An electron and a repulsive charge in a hard sphere with an electric field and a magnetic field

In atomic units and without spin, H = ½(p + A)² + 1/r + 0.4z, with A = (−y, x, 0), in the continuum ball r < 3, with ψ = 0 at its wall. Enclose E, the lowest level with L_z = 0. Levels are counted within that sector.

Bounds are rounded outwards (lower ones and floors down, upper ones up). Gaps come from the printed numbers.

Split off U = 0.4z + 0.5(x² + y²), which is at least −1.2 in the ball. The rest, including L_z, separates, and local energies bound its first levels:
level | orbital | at least | with U = −1.2
1 | 1s | 1.279 | 0.079
2 | 2p | 1.720 | 0.520
3 | 3d | 2.382 | 1.182
4 | 2s | 3.173 | 1.973
5 | 4f | 3.214 | 2.014
6 | 3p | 4.083 | 2.883

Try f = (3 − r)Y(0, 0), where Y(ℓ, m) are normalized spherical harmonics with Condon–Shortley signs.
  zY(0, 0) = r[(√3/3)Y(1, 0)], and ⟨r⟩ = 3/2.
  (x² + y²)Y(0, 0) = r²[(2/3)Y(0, 0) − (2√5/15)Y(2, 0)], and ⟨r²⟩ = 18/7.
With ⟨½p²⟩ = 5/9 and ⟨1/r⟩ = 5/6, E ≤ 5/9 + 5/6 + 6/7 ≤ 2.247, and the variance is 0.9708. Temple's bound E ≥ ⟨H⟩ − variance/(ρ − ⟨H⟩) needs a floor ρ under level 2 but above ⟨H⟩, and 0.520 is too low.

To raise it, replace U by sU − 1.2(1 − s), so that every level rises with s. A floor ρ for one level then stays valid at larger s. There, each negative root of (H − ρ)v = μ(H − ρ)²v in a basis gives a floor ρ + 1/μ for one of the levels below (Lehmann). With 105 polynomials, and each s chosen beforehand from their Ritz values:
s | floor used | new floors, from level 1 | seconds, given the matrices
0.35 | 2.883 for level 6 | 0.757, 1.205, 1.920, 2.728, 2.796 | 0.005
0.75 | 2.728 for level 4 | 1.313, 2.022, 2.685 | 0.005
1 | 2.685 for level 3 | 1.599, 2.514 | 0.004
With ρ = 2.514 as the floor for level 2, the single function f gives about 2.2460 − 0.9708/0.268, so E ≥ −1.4. Four orthogonal functions, each normalized, do better:
function | row of H | row of H² | coefficient
(3 − r)Y(0, 0) | 2.2460, 0.3703, −0.4629, 0 | 6.0154, 1.6356, −2.7612, −0.4020 | 10
r(3 − r)Y(1, 0) | 0.3703, 2.5000, 0.4000, −0.5427 | 1.6356, 7.5054, 1.9952, −4.0637 | −7
r²(3 − r)Y(2, 0) | −0.4629, 0.4000, 3.5909, 0.4342 | −2.7612, 1.9952, 16.3831, 3.2206 | 3
r³(3 − r)Y(3, 0) | 0, −0.5427, 0.4342, 4.7831 | −0.4020, −4.0637, 3.2206, 29.8598 | −1
That mixture has ⟨H⟩ ≈ 277.5822/159 ≈ 1.7458, ⟨H²⟩ ≈ 599.9825/159 ≈ 3.7735 and variance 0.726, so 0.80 ≤ E ≤ 1.75.

Lehmann's lower bound is Temple's for the best mixture. Here it and Ritz's upper bound use polynomials in r, x, y and z that vanish at the wall, and Δ ≈ 0.916 is the distance to level 2.
degree | functions | Lehmann from 2.514 | Ritz | gap/Δ | seconds, given the matrices
1 | 1 | −1.4 | 2.3 | 4.0 | 0.003
2 | 3 | 0.1 | 2.0 | 2.1 | 0.004
3 | 6 | 1.36 | 1.74 | 0.41 | 0.004
4 | 10 | 1.555 | 1.640 | 0.093 | 0.004
5 | 15 | 1.582 | 1.609 | 0.029 | 0.004
7 | 28 | 1.5984 | 1.5995 | 0.0012 | 0.004
9 | 45 | 1.599106 | 1.599185 | 8.6e-5 | 0.005
11 | 66 | 1.5991791 | 1.5991805 | 1.5e-6 | 0.007
14 | 105 | 1.59918036756 | 1.59918036826 | 7.6e-10 | 0.009
The first floor, 0.520, is below E itself.

The best function has ⟨z⟩ ≈ −1.43 (f has 0) and ⟨x² + y²⟩ ≈ 0.920 (f has 1.71), and its largest weights are 0.4321 on Y(0, 0), 0.3704 on Y(1, 0), 0.1524 on Y(2, 0), 0.0369 on Y(3, 0) and 0.0070 on Y(4, 0) (uncertified).

Scaling the applied fields:
factor | steps in s | level 2's floor before | after | lower | upper
0.1 | 1 | 1.600 | 1.728 | 1.28634 | 1.28635
0.3 | 1 | 1.360 | 1.797 | 1.33429 | 1.33430
0.7 | 2 | 0.880 | 2.142 | 1.48899 | 1.48900
1 | 3 | 0.520 | 2.514 | 1.59918 | 1.59919
1.3 | 5 | 0.160 | 2.894 | 1.69777 | 1.69778